An image state above a dielectric film

A film of thickness d = 5 and permittivity 3 lies on a metal, so v = 0.125/z + 0.1875Σ (−0.5)ⁿ⁻¹/(z + 5n) over n ≥ 1. In atomic units H = −½ d²/dz² + V on the continuum z > 0, with a hard wall at 0 and V = −v. Enclose E, the third level.

Bounds are rounded outwards (lower ones down, upper ones up), and coefficients so as to raise the parabola. Gaps and percentages come from the printed numbers.

Near 0, v ≈ 0.125/z + 0.03041, and far out v ≈ 0.25/z − (5/12)/z². Since V ≥ −0.25/z, the Coulomb level with two nodes, n = 3, gives E ≥ −0.25²/(2·3²) = −1/288. V is concave in z², so it lies below the parabola −0.003068 + 0.00000007038z² that touches at z = 120. Its frequency is ω = √0.00000014076, so E ≤ −0.003068 + 5.5ω ≤ −0.001004.

Some values, each from the unrounded v:
z | z·v | V | parabola
2 | 0.167 | −0.0835 | −0.00307
6 | 0.202 | −0.0336 | −0.00307
20 | 0.231 | −0.0116 | −0.00304
30 | 0.237 | −0.00790 | −0.00300
50 | 0.242 | −0.00484 | −0.00289
60 | 0.243 | −0.00405 | −0.00281
100 | 0.246 | −0.00246 | −0.00236
200 | 0.248 | −0.00124 | −2.53e-4
300 | 0.249 | −8.29e-4 | 0.00327

Temple's E ≥ ⟨H⟩ − variance/(ρ − ⟨H⟩) needs a floor ρ under all but three levels. Counting nodes in a staircase below V gives ρ = −0.00172.

Lehmann's and Ritz's bounds from z (1 + (α − 0.125)z)exp(−αz), with a geometric sequence of α chosen afresh in each row. The moments (uncertified) are Ritz's, and the variance is that of the mixture with the highest Temple bound. Gaps are relative to the binding at the best upper bound.
functions | first α | ratio | ⟨z⟩ | ⟨v⟩ | variance | lower | upper | gap/binding | seconds, given the α
3 | 0.076 | 1.2 | 60.5 | 0.00573 | 1.5e-7 | −0.00296 | −0.00281 | 0.053 | 0.04
4 | 0.06 | 1.5 | 66.2 | 0.00522 | 7.4e-9 | −0.0028365 | −0.0028298 | 0.0024 | 0.02
5 | 0.06 | 1.5 | 66.1 | 0.00524 | 4.4e-9 | −0.0028331 | −0.0028299 | 0.0011 | 0.03
7 | 0.04 | 1.5 | 64.7 | 0.00533 | 3.2e-10 | −0.00283211 | −0.00283192 | 6.7e-5 | 0.03
10 | 0.05 | 1.3 | 64.6 | 0.00534 | 1.4e-12 | −0.00283202340 | −0.00283202253 | 3.1e-7 | 0.05

So −0.00283202340 ≤ E ≤ −0.00283202253. Half of the variance comes from z < 7.8 with three functions, and from z < 150 with 10. Relative to the binding energy, the earlier lower bound falls short of the best upper one by 23% (Coulomb). The state is bound by about 77.1 meV, 3.4 nm above the wall on average.

Varying d:
d | parabola | lower | upper
1.75 | −0.001022 | −0.0031222 | −0.0031221
3.5 | −0.001012 | −0.0029427 | −0.0029424
5 | −0.001004 | −0.0028321 | −0.0028320
7 | −0.000994 | −0.0027172 | −0.0027171
14 | −0.000961 | −0.0024522 | −0.0024521